Bose–Hubbard model on the chain at fixed chemical potential: moment bootstrap

Each site of the infinite chain holds any number of bosons, n = b†b. A site has 2 neighbours.
H = −Σ_⟨ij⟩ (b_i†b_j + h.c.) + 6 Σ n_i(n_i − 1) − 5 Σ n_i.
Bound e, the lowest energy per site over all particle numbers.

Bounds and proved ranges are rounded outwards (lower ends down, upper ends up). Gaps come from the rounded bounds.

For a first lower bound, dropping (b_i − b_j)†(b_i − b_j) ≥ 0 from every bond leaves 6n(n − 1) − 7n on each site. For n = 0, 1, 2, … this convex function starts 0, −7, −2, 15, so e ≥ −7.

Trial states give the upper bounds −5 from mean-field theory, which has n = 1; −5.24648 from a product of clusters of 4 sites; −5.17539, −5.33076, −5.33081 and −5.33085 from matrix-product states of bond dimension 2, 4, 8 and 12.

The bootstrap works with the moments of a large periodic lattice's ground state, which stays a ground state when averaged over the space group, complex conjugation and the global phase. Let 1 be a neighbour of site 0, and average over the choices. Then
e = −5⟨n⟩ + 6⟨b†²b²⟩ − 2⟨b₀†b₁⟩.
Minimizing this under constraints that the ground state obeys gives a lower bound. For any operators O, the matrix ⟨O†O′⟩ is positive (positivity), and ⟨[H, O]⟩ = 0 (stationarity). As no O can lower the energy, the matrix G(O, O′) = ½⟨O†[H, O′] + O′†[H, O]⟩ is positive too (stability). For example,
G(b, b) = 5⟨n⟩ − 12⟨b†²b²⟩ + 2⟨b₀†b₁⟩
G(b†, b†) = −5 + 19⟨n⟩ + 12⟨b†²b²⟩ − 2⟨b₀†b₁⟩
G(n, n) = 2⟨b₀†b₁⟩
G(b², b²) = −2⟨b†²b²⟩ − 24⟨b†³b³⟩ + 4⟨b₀†²b₀b₁⟩
G(b†b², b†b²) = −7⟨b†²b²⟩ − 31⟨b†³b³⟩ − 12⟨b†⁴b⁴⟩ + 4⟨b₀†²b₀b₁⟩ + 2⟨b₀†³b₀²b₁⟩
G(b†², b†²) = 4 + 152⟨n⟩ + 146⟨b†²b²⟩ + 24⟨b†³b³⟩ − 8⟨b₀†b₁⟩ − 4⟨b₀†²b₀b₁⟩
G(b, b†b²) = −7⟨b†²b²⟩ − 12⟨b†³b³⟩ + 2⟨b₀†²b₀b₁⟩

The first rung is positivity for the operators 1, b₀², b₀³, and b, b† and n on site 0 and its 2 neighbours. Later rungs add stationarity and stability, which grow with the moments in use, and these groups of operators with their adjoints (not counting any that the first rung has):
hops (16 operators): b_i†b_j, n_j on bonds with an end within two steps
far (24 operators): b within seven steps
two-step (6 operators): b_i†b_k for two-step paths that contain site 0
cubics (70 operators): b_i, n_i b_i, n_i b_j, b_i†b_j² on the hops' bonds
pairs (25 operators): b_i², b_i b_j there
quartics (37 operators): b_i†²b_i², b_i†²b_i b_j, n_i n_j there
integers: ⟨O†(n₀ − m)(n₀ − m − 1)O′⟩ is positive, for m = 0…3 and O of degree 2 or less
Each dual certificate is checked in interval arithmetic. Its residual is controlled by a priori bounds ⟨b†ᵏbᵏ⟩ ≤ 1.6, 0.93, 0.26, 0.13, … for k = 1, 2, …, which follow from G(bᵏ, bᵏ) ≥ 0.

Each row keeps the earlier constraints. Where there was a choice, the first column shows the gap that each candidate would leave, and the best was taken. Gaps to −5.33085 are relative to the size of the best trial state's hopping energy, which is 0.656.
gap if added | added | moments | largest matrix | e ≥ | gap | seconds (other candidates excluded)
– | first rung | 7 | 4 | −7.04167 | 261% | 0.03
– | stationarity and stability | 10 | 4 | −7.04167 | 261% | 0.03
hops 17%, far 261%, two-step 187%, cubics 26%, pairs 261%, quartics 247%, integers 254% | hops | 65 | 20 | −5.44108 | 17% | 0.07
far 17%, two-step 10%, cubics 9.9%, pairs 14%, quartics 9.5%, integers 17% | quartics | 200 | 57 | −5.39297 | 9.5% | 0.3
far 9.4%, two-step 5.3%, cubics 2.5%, pairs 7.4%, integers 4.7% | cubics | 656 | 57 | −5.34752 | 2.5% | 1
far 2.4%, two-step 1.3%, pairs 1.9%, integers 2.0% | two-step | 708 | 63 | −5.33935 | 1.3% | 2
far 1.2%, pairs 0.90%, integers 0.75% | integers | 778 | 63 | −5.33579 | 0.75% | 2
far 0.61%, pairs 0.72% | far | 883 | 63 | −5.33486 | 0.61% | 2
– | pairs | 956 | 63 | −5.33461 | 0.57% | 4
The last rung has 93 stationarity equations. Its gap is 12% without stability, 2.5% without hops, 1.7% without cubics, 1.7% without quartics, 1.6% without two-step, 0.77% without integers, 0.72% without far, 0.68% without stationarity and 0.61% without pairs.

Some optimal moments of the first and last rungs follow. They are uncertified, and quantities at an optimum use their unrounded values. Extremizing a moment on the last rung, with the energy held below the best trial state's, proves a range for it. A dash marks a first-rung moment that isn't in e.
moment | first rung | last rung | proved range
⟨n⟩ | 1.0833 | 1.0000 | 0.9975 to 1.0024
⟨b†²b²⟩ | 0.0903 | 0.0570 | 0.0528 to 0.0605
⟨b₀†b₁⟩ | 1.083 | 0.338 | 0.323 to 0.347
⟨n₀n₁⟩ | – | 0.973 | 0.968 to 0.979
⟨b†³b³⟩ | – | 0.00077 | 0.00058 to 0.00095
At the last optimum, G(b, b†b²)² ≤ G(b, b) G(b†b², b†b²) reads 0.0572² ≤ 4.99 × 0.288. The bounds leave open whether the density is exactly 1. Maximizing e under the same constraints, with no trial state, gives e ≤ −5.06018. In all, −5.33461 ≤ e ≤ −5.33085. Fitted to the last rung's moments, the operator A ≈ b₀ + 9.99n₀b₀ − 1.46 Σ_j b_j − 0.22n₀ Σ_j b_j − 1.3 Σ_j n_j b_j has ⟨A†A⟩ = 0.050 before rounding, against 1.0 for its first term alone, so its square is a nearly tight constraint.

With stationarity, stability, hops, quartics and cubics added, at other chemical potentials:
coefficient of Σ n | e ≥ | trial state's e | ⟨n⟩
1 | −0.268 | −0.241 | 0.28 to 0.50
−2 | −2.400 | −2.330 | 0.84 to 1.01
−8 | −8.404 | −8.330 | 0.99 to 1.25
−11 | −12.33 | −12.13 | 1.29 to 1.72